Temple and Schur bounds for Cu₄ as a triangle with a dangling site

All 4 sites are Cu²⁺ (s = 1/2). H = Σ J Sᵢ·Sⱼ over 4 bonds (model values, cm⁻¹):
J = 25 on 1–2
J = 20 on 1–3
J = 18 on 2–3
J = −10 on 3–4
Bound E(S), the lowest energy of total spin S, and find the ground state's spin.

Bounds are rounded outwards (lower ones down, upper ones up), and the terms of Schur's sum are rounded up. Errors and differences come from the printed numbers.

With S(…) summing spins, H is H₀ = 25 S₁·S₂ + 18 S(1,2)·S₃ plus V = 2 S₁·S₃ − 10 S₃·S₄. If S(1,2) and S(1,2,3) have spins a and b, H₀ has Kambe's levels ε = 3.5 a(a+1) + 9 b(b+1) − 25.5. Piece by piece,
  2 S₁·S₃ ≥ −2×(1/2)×(1/2 + 1) = −1.5
  −10 S₃·S₄ ≥ −10×(1/2)×(1/2) = −2.5
So V ≥ −1.5 − 2.5 = −4.

By Weyl, a sector's nth level is at least its nth ε − 4; ρ is this bound for n = 2. Its first Kambe state has ⟨H⟩ = η ≥ E, where each bond of V adds J × projection factors × the dot product of the groups it joins. V's squared elements w to other states follow from 6j symbols, and only nonzero ones are listed. Temple gives E ≥ η − Σw/(ρ − η) if η < ρ. The Schur complement gives E ≥ L if L < ρ and Σ w/(ε − 4 − L) ≤ η − L.

S = 1, 3 multiplets: (a, b) = (0, 1/2) at ε = −18.75, (1, 1/2) at −11.75, (1, 3/2) at 15.25.
  η = −18.75 + 0 − 10×(1/4) = −21.25, and ρ = −15.75.
  To (1, 1/2) at −11.75: w = 2²×3/16 = 0.75
  Temple: E ≥ −21.25 − 0.75/5.5 ≥ −21.3864.
  Schur: L = −21.3832 works, as 0.75/5.6332 ≤ 0.13314 ≤ 0.1332.

S = 0, 2 multiplets: (a, b) = (0, 1/2) at ε = −18.75, (1, 1/2) at −11.75.
  η = −18.75 + 0 − 10×(−3/4) = −11.25, and ρ = −15.75.
  To (1, 1/2) at −11.75: w = 2²×3/16 = 0.75
  Temple fails, as η ≥ ρ.
  Schur: L = −15.911 works, as 0.75/0.161 ≤ 4.65839 ≤ 4.661.

Diagonalization certifies −21.33447 ≤ E(1) ≤ −21.33446. Errors from that upper end, relative to η − E ≈ −21.25 + 21.33446 = 0.08446, with Schur and Ritz keeping the lowest Kambe states exactly:
  Weyl: ≥ −22.75 (1676%)
  Temple: ≥ −21.3864 (61%)
  1 state: ≥ −21.3832 (58%), ≤ −21.25 (100%)
  2 states: ≥ −21.3359 (1.7%), ≤ −21.3296 (5.8%)
Second-order perturbation theory, −21.25 − 0.75/7 ≈ −21.3571, is too low by 27% of η − E.

For other spins Weyl gives E(2) ≥ 11.25 from (1, 3/2). So S = 1 is lowest, by between −15.911 + 21.33446 = 5.42346 and −11.25 + 21.33447 = 10.08447 cm⁻¹.